Gap of a frustration-free condensate with 5 modes

N bosons with annihilators a, b, c, d, e have the Hamiltonian H/N, where H = B₁†B₁ + B₂†B₂ + B₃†B₃ + B₄†B₄ + B₅†B₅ + B₆†B₆ + B₇†B₇ and
B₁ = ac − b²
B₂ = ad − bc
B₃ = ae − bd
B₄ = ae − c²
B₅ = bd − c²
B₆ = be − cd
B₇ = ce − d²
Bound the least nonzero level Δ as N → ∞.

All bounds are rounded outwards (lower ones down, upper ones up). The percentage width comes from the printed bounds.

H is a sum of positive terms hᵢⱼ, one for each pair of particles. On monomials in the creation operators it acts by differentiation, and is an integer matrix. It conserves n(b) + 2n(c) + 3n(d) + 4n(e). Two particles: H = [[1,−2], [−1,2]] on ac,b²; H = [[1,−1], [−1,1]] on ad,bc; H = [[2,−1,−2], [−1,2,−2], [−1,−1,4]] on ae,bd,c²; H = [[1,−1], [−1,1]] on be,cd; H = [[1,−2], [−1,2]] on ce,d²; and H = 0 on any other pair. So a pair term has norm 5.

Upper bounds. A condensate φ on which every B vanishes has zero energy. Move one boson to an eigenvector of the weighted sum of ∇B∇Bᵀ/|φ|². That state is an eigenstate of H/N up to an error of order 1/√N, so each nonzero eigenvalue x is at least Δ. For example, by amplitudes a:b:c:d:e,
1:0:0:0:0 has [[0,0,0,0,0], [0,0,0,0,0], [0,0,1,0,0], [0,0,0,1,0], [0,0,0,0,2]], x²(x − 1)²(x − 2) = 0, so Δ ≤ 1.
0:0:0:0:1 has [[2,0,0,0,0], [0,1,0,0,0], [0,0,1,0,0], [0,0,0,0,0], [0,0,0,0,0]], x²(x − 1)²(x − 2) = 0, so Δ ≤ 1.
16:8:4:2:1 has [[22,−74,40,24,32], [−74,281,−242,−36,−24], [40,−242,453,−188,−140], [24,−36,−188,416,−176], [32,−24,−140,−176,592]]/341, so Δ ≤ 1.045.
1:1:1:1:1 has [[4,−4,−2,0,2], [−4,8,−4,0,0], [−2,−4,12,−4,−2], [0,0,−4,8,−4], [2,0,−2,−4,4]]/5, x²(x − 2)²(5x − 16) = 0, so Δ ≤ 2.
1:2:4:8:16 has [[592,−176,−140,−24,32], [−176,416,−188,−36,24], [−140,−188,453,−242,40], [−24,−36,−242,281,−74], [32,24,40,−74,22]]/341, so Δ ≤ 1.045.

Lower bounds. H² sums products of pair terms that coincide (≥ 0), share one particle (T) or are disjoint (R ≥ 0). If T + tR ≥ κH for n particles and some fixed t, averaging over the n-subsets of N particles gives T + tR(n − 3)/(N − 3) ≥ κH(N − 2)/(n − 2). For large N the left side is at most H², so Δ ≥ κ/(n − 2). For n = 3, κ is the least generalized eigenvalue away from the zero mode. On the classes of connected states on which H acts, leaving out repeated spectra:
a²c,ab²: H = [[2,−2], [−2,2]], T = [[2,−2], [−2,2]], κ = 1
a²d,abc,b³: H = [[2,−1,0], [−2,2,−6], [0,−1,6]], T = [[2,−2,6], [−4,7,−30], [2,−5,24]], κ² − 5κ + 3 = 0, κ = (5 − √13)/2
a²e,abd,ac²,b²c: H = [[4,−1,−2,0], [−2,3,−2,−2], [−2,−1,6,−2], [0,−1,−2,4]], T = [[8,−3,−8,6], [−6,6,0,−6], [−8,0,20,−12], [6,−3,−12,12]], 8κ³ − 56κ² + 105κ − 54 = 0, κ = 0.8611
abe,acd,b²d,bc²: H = [[3,−1,−2,−2], [−1,3,−2,−2], [−1,−1,6,−2], [−1,−1,−2,6]], T = [[5,0,−8,−2], [0,7,−6,−8], [−4,−3,24,−10], [−1,−4,−10,20]], 16κ³ − 136κ² + 352κ − 263 = 0, κ = 1.301
ace,ad²,b²e,bcd,c³: H = [[4,−2,−2,−1,−6], [−1,4,0,−1,0], [−1,0,4,−1,0], [−1,−2,−2,4,−6], [−1,0,0,−1,12]], T = [[14,−8,−8,4,−60], [−4,10,4,−5,12], [−4,4,10,−5,12], [4,−10,−10,16,−60], [−10,4,4,−10,96]], (2κ − 3)(10κ³ − 137κ² + 512κ − 564) = 0, κ = 3/2
So Δ ≥ 0.697.
For n = 4, t = 1, κ is the least generalized eigenvalue away from the zero mode. On the worst classes of connected states on which H acts, leaving out repeated spectra:
a³c,a²b²: H = [[3,−2], [−3,2]], T + R = [[6,−4], [−6,4]], κ = 2
a³d,a²bc,ab³: H = [[3,−1,0], [−3,3,−6], [0,−2,6]], T + R = [[6,−4,6], [−12,16,−36], [6,−12,30]], κ² − 7κ + 8 = 0, κ = (7 − √17)/2
a³e,a²bd,a²c²,ab²c,b⁴: H = [[6,−1,−2,0,0], [−3,4,−2,−2,0], [−3,−1,8,−2,0], [0,−2,−4,5,−12], [0,0,0,−1,12]], T + R = [[24,−6,−16,6,0], [−18,14,0,−10,24], [−24,0,48,−18,24], [18,−10,−36,36,−168], [0,2,4,−14,120]], 10κ⁴ − 223κ³ + 1630κ² − 4552κ + 4040 = 0, κ = 1.700
a²be,a²cd,ab²d,abc²,b³c: H = [[5,−1,−2,−2,0], [−1,5,−2,−2,0], [−2,−2,7,−2,−3], [−2,−2,−2,8,−6], [0,0,−1,−2,9]], T + R = [[18,0,−14,−10,18], [0,22,−12,−16,18], [−14,−12,42,−6,−30], [−10,−16,−6,58,−78], [6,6,−10,−26,72]], 84κ⁴ − 1840κ³ + 13997κ² − 44152κ + 49104 = 0, κ = 2.792
a²ce,a²d²,ab²e,abcd,ac³,b³d,b²c²: H = [[7,−2,−2,−1,−6,0,0], [−1,6,0,−1,0,0,0], [−2,0,6,−1,0,−3,−2], [−2,−4,−2,6,−6,−6,−4], [−2,0,0,−1,15,0,−2], [0,0,−1,−1,0,12,−2], [0,0,−1,−1,−3,−3,10]], T + R = [[46,−16,−18,−1,−96,12,20], [−8,28,4,−9,12,6,4], [−18,8,30,−3,24,−36,−12], [−2,−36,−6,44,−72,−72,−28], [−32,8,8,−12,180,12,−40], [4,4,−12,−12,12,120,−28], [10,4,−6,−7,−60,−42,84]], κ = 3.046
a²de,abce,abd²,ac²d,b³e,b²cd,bc³: H = [[6,−1,−2,−2,0,0,0], [−2,6,−2,−2,−6,−2,−6], [−2,−1,8,−2,0,−2,0], [−2,−1,−2,9,0,−2,−3], [0,−1,0,0,9,−1,0], [0,−1,−2,−2,−3,9,−6], [0,−1,0,−1,0,−2,15]], T + R = [[28,−6,−18,−14,6,10,12], [−12,39,−10,−8,−66,0,−78], [−18,−5,54,−14,12,−24,24], [−14,−4,−14,66,12,−18,−48], [2,−11,4,4,66,−14,12], [10,0,−24,−18,−42,80,−102], [4,−13,8,−16,12,−34,180]], κ = 2.872
So Δ ≥ 0.719.

Lower bounds on Δ as n grows. Knabe's version uses only the n-particle gap ε and the pair term's norm, and the other columns are κ/(n − 2):
n | largest matrix | gap ε of H ≥ | Knabe (ε − 5)/(n − 2) | t = 0 | t = 1 | t = 100 | seconds
3 | 5 | 2.763 | none | 0.697 | 0.697 | 0.697 | 0.08
4 | 8 | 3.55 | none | 0.719 | 0.719 | 0.719 | 0.1
5 | 12 | 4.354 | none | 0.736 | 0.736 | 0.736 | 0.1
7 | 24 | 6 | 1/5 | 0.761 | 0.761 | 0.761 | 0.2
10 | 55 | 8.535 | 0.441 | 0.787 | 0.787 | 0.787 | 0.5
15 | 150 | 12.87 | 0.605 | 0.814 | 0.814 | 0.814 | 2

So 0.814 ≤ Δ ≤ 1, a width of 19% of the upper bound. A worst state (uncertified) at n = 15, t = 100 has mean composition 91:3:1:5:≈0%, against 100:0:0:0:0% for the nearest tied best condensate above.